Frustrating spins 1/2 on an 8-site fragment of the triangular lattice

All 8 sites have spin s = 1/2. H = Σ J Sᵢ·Sⱼ over 9 bonds:
J = 3 on 1–2, 1–3, 6–8, 7–8
J = 2 on 3–5, 4–5, 5–6
J = x on 2–3, 6–7
As x rises from 0, bound the first point x* at which the ground state's total spin changes.

Bounds are rounded outwards (lower ones down, upper ones up), and the intercepts and slopes of the states' lines are rounded up.

Write H = A + xB. For x ≤ 0, Lieb–Mattis applies to the sublattices {1,5,8} and {2,3,4,6,7}, of spins 3×1/2 = 3/2 and 5×1/2 = 5/2, so S = 1. Let E be the lowest energy with S = 1, and F that of the other 4 sectors. Certified diagonalization (<0.1 s) gives, at x = 0:
S | multiplets | energy ≥ | slope ⟨B⟩ ≤
0 | 14 | −7.690 | 0.467
1 | 28 | −8.194 | 0.469
2 | 20 | −5.230 | 0.449
3 | 7 | −0.602 | 0.442
4 | 1 | 4.499 | 0.501

Split B into solvable pieces:
  S₂·S₃ ≥ −(1/2)×(1/2 + 1) = −0.75; likewise S₆·S₇
So B ≥ −2×0.75 = −1.5. By Weyl, F ≥ −7.69 − 1.5x while E's state at x = 0 gives E ≤ −8.193 + 0.469x, so x* ≥ 0.503/1.969 ≥ 0.255.

E and F are concave, so they lie above their chords and below their states' lines ⟨A⟩ + x⟨B⟩. The spin holds while one of E's lines is under F's chords, and has changed once one of F's lines is under E's chords.
x = 4: E ≥ −7.885 with line −2.495 − 1.347x, and F ≥ −7.879 (S = 0) with line −2.445 − 1.358x.
  −8.193 + 0.469x minus F's chord is −0.503 at 0 and 1.562 at 4, so x* ≥ 4×0.503/2.065 ≥ 0.97.
x = 2: E ≥ −7.299 with line −8.114 + 0.408x, and F ≥ −6.841 (S = 0) with line −7.49 + 0.326x.
  [0, 2] is safe: at worst, where two of E's lines meet at 0.079/0.061, −7.585 < −7.141.
  −8.114 + 0.408x minus F's chord is −0.457 at 2 and 1.397 at 4, so x* ≥ 2 + 2×0.457/1.854 ≥ 2.49.
x = 3: E ≥ −7.001 with line −6.999 + 0.001x, and F ≥ −6.795 (S = 0) with line −5.334 − 0.486x.
  [2, 3] is safe: at worst, where two of E's lines meet at 1.115/0.407, −6.996 < −6.807.
  −6.999 + 0.001x minus F's chord is −0.201 at 3 and 0.884 at 4, so x* ≥ 3 + 1×0.201/1.085 ≥ 3.18.
x = 3.5: E ≥ −7.262 with line −3.592 − 1.048x, and F ≥ −7.234 (S = 0) with line −3.118 − 1.175x.
  −6.999 + 0.001x minus F's chord is −0.201 at 3 and 0.2385 at 3.5, so x* ≥ 3 + 0.5×0.201/0.4395 ≥ 3.22.
x = 3.2: E ≥ −7.0366 with line −5.7631 − 0.3979x, and F ≥ −6.9262 (S = 0) with line −4.2748 − 0.8285x.
  [3.2, 3.5] is safe: at worst, where two of E's lines meet at 2.1711/0.6501, −7.091 < −7.070.
  −3.592 − 1.048x minus F's chord is −0.026 at 3.5 and 0.095 at 4, so x* ≥ 3.5 + 0.5×0.026/0.121 ≥ 3.60.
x = 3.8: E ≥ −7.62 with line −2.7215 − 1.289x, and F ≥ −7.6104 (S = 0) with line −2.616 − 1.3143x.
  [3.5, 3.8] is safe: at worst, where two of E's lines meet at 0.8705/0.241, −7.377 < −7.375.
  [3.8, 4] is safe: at worst, where two of E's lines meet at 0.2265/0.058, −7.755 < −7.752.

So S = 1 for every x up to 4, and x* is larger, if it exists. Classical spins start to cant near 1.50. Further diagonalization finds a ground state with S = 1 at x = 6, 10 and 20.